The best order of 7 unequal inverse-square repellers in a linear harmonic trap

7 classical particles move on the x axis: 3 of kind A (charge q = 2, trap energy x²), 3 of kind B (charge q = 3, trap energy 1.5x²) and 1 of kind C (charge q = 4, trap energy 2x²). A pair at distance r adds qq′/r². Find the order in the ground state, and enclose its energy E₀.

Bounds, including the cost of other orders, are rounded outwards (lower ones down, upper ones up), and the closest rival's energy down and its slack up. Percentages come from the printed bounds.

Clusters first. Write each trap energy as kx²/2. The k total 19, so Lagrange's identity bounds the trap energy below by Σ_pairs kk′r²/38, and each pair can be minimized alone.
pair | number | energy | best r | minimum
AA | 3 | (2/19)r² + 4/r² | 2.483 | 1.29777
AB | 9 | (3/19)r² + 6/r² | 2.483 | 1.94666
AC | 3 | (4/19)r² + 8/r² | 2.483 | 2.59554
BB | 3 | (9/38)r² + 9/r² | 2.483 | 2.91999
BC | 3 | (6/19)r² + 12/r² | 2.483 | 3.89331
So E₀ ≥ 49.63. The sum of a triple's three such pair energies has the minimum (certified as below) AAA 4.768 (×1), ABA 6.190 (×9), ACA 7.567 (×3), ABB 8.215 (×9), ACB 9.965 (×9), BBB 10.729 (×1), BCB 12.876 (×3). Each pair lies in 5 triples, and dividing the total by 5 gives E₀ ≥ 59.23. The 35 clusters of 4, divided by 10, give 67.87. The 21 clusters of 5, divided by 10, give 75.39.

In a fixed order each pair energy is convex in x′ − x, so it lies above its tangent at trial positions, a constant force 2qq′/r³. The particles then decouple. With G the net force on one from the others, minimizing kx²/2 − Gx gives E ≥ E_trial − Σ (kx − G)²/(2k) for that whole order. Take AABCBBA at −3.63, −2.5, −1.4, −0.16, 1.07, 2.27, 3.54. For each later particle, a row gives the distance, the pair energy and the force on that particle.
A₁ | 1.13, 3.1326, 5.544 | 2.23, 1.2065, 1.082 | 3.47, 0.6644, 0.383 | 4.7, 0.2716, 0.116 | 5.9, 0.1724, 0.058 | 7.17, 0.0778, 0.022
A₂ | 1.1, 4.9587, 9.016 | 2.34, 1.461, 1.249 | 3.57, 0.4708, 0.264 | 4.77, 0.2637, 0.111 | 6.04, 0.1096, 0.036
B₃ | 1.24, 7.8044, 12.588 | 2.47, 1.4752, 1.194 | 3.67, 0.6682, 0.364 | 4.94, 0.2459, 0.1
C₄ | 1.23, 7.9318, 12.897 | 2.43, 2.0322, 1.673 | 3.7, 0.5844, 0.316
B₅ | 1.2, 6.25, 10.417 | 2.47, 0.9835, 0.796
B₆ | 1.27, 3.72, 5.858
particle | G | kx | slack
A₁ | −7.205 | −7.26 | 0.00076
A₂ | −5.132 | −5 | 0.0044
B₃ | −4.148 | −4.2 | 0.00045
C₄ | −0.666 | −0.64 | 8.5×10⁻⁵
B₅ | 3.258 | 3.21 | 0.00038
B₆ | 6.765 | 6.81 | 0.00034
A₇ | 7.128 | 7.08 | 0.00058
The rows' pair energies sum to 5.5253 + 7.2638 + 10.1937 + 10.5484 + 7.2335 + 3.72, and the trap adds 44.3964. The minimum for AABCBBA is therefore in [88.8741, 88.8811].

trial for AABCBBA | lower | upper | gap/E₀
equal spacing 1.2 from −3.7, matched to the equilibrium | 84.9 | 89.2 | 4.8%
equilibrium rounded to 0.1 | 85.5 | 89.1 | 4.1%
equilibrium rounded to 0.01 | 88.8741 | 88.8811 | 0.0079%
equilibrium rounded to 0.001 | 88.88005 | 88.88075 | 0.00079%
Measured from the final upper bound, the cluster bounds leave 44%, 33%, 24% and 15%.

The closest rival, AABBCBA, taken at −3.65, −2.53, −1.43, −0.29, 0.93, 2.24, 3.52, has the unbalanced forces −0.054, 0.138, −0.036, −0.142, 0.279, −0.121, −0.023, so it can't go below its energy less its slack, 89.050 − 0.022 = 89.028. Certifying all 70 orders (up to reflection) at their equilibria, in interval arithmetic, took 0.1 s. The table has the lowest 14 and the highest two.
rank | order | spacings | E, at least
1 | AABCBBA | 1.13, 1.10, 1.24, 1.23, 1.20, 1.27 | 88.88071
2 | AABBCBA | 1.12, 1.10, 1.14, 1.22, 1.30, 1.28 | 89.049
3 | AACBBBA | 1.13, 1.20, 1.23, 1.13, 1.19, 1.27 | 89.131
4 | ABACBBA | 1.26, 1.07, 1.11, 1.23, 1.20, 1.27 | 89.411
5 | ABABCBA | 1.26, 1.06, 1.01, 1.22, 1.30, 1.28 | 89.639
6 | AABBBCA | 1.12, 1.09, 1.13, 1.12, 1.27, 1.39 | 89.694
7 | ABBACBA | 1.27, 1.19, 1.01, 1.09, 1.30, 1.28 | 89.791
8 | AABCBAB | 1.13, 1.10, 1.24, 1.22, 1.07, 1.17 | 89.94
9 | AABBCAB | 1.12, 1.10, 1.14, 1.22, 1.16, 1.18 | 90.05
10 | AACBBAB | 1.13, 1.20, 1.23, 1.12, 1.06, 1.17 | 90.20
11 | AAACBBB | 1.12, 0.97, 1.12, 1.22, 1.17, 1.32 | 90.23
12 | ABABBCA | 1.26, 1.06, 1.01, 1.12, 1.27, 1.39 | 90.29
13 | ABBBACA | 1.27, 1.19, 1.12, 1.00, 1.13, 1.38 | 90.32
14 | AAABCBB | 1.11, 0.97, 1.02, 1.21, 1.27, 1.33 | 90.33
69 | BBBAAAC | 1.31, 1.15, 0.98, 0.87, 0.90, 1.20 | 94.42
70 | BBAAABC | 1.30, 1.01, 0.87, 0.86, 1.00, 1.34 | 94.89
The first equilibrium's energy is at most 88.88072. So 88.88071 ≤ E₀ ≤ 88.88072, and the ground state is AABCBBA. Any inequivalent order costs at least 0.16 more, about 0.18% of E₀.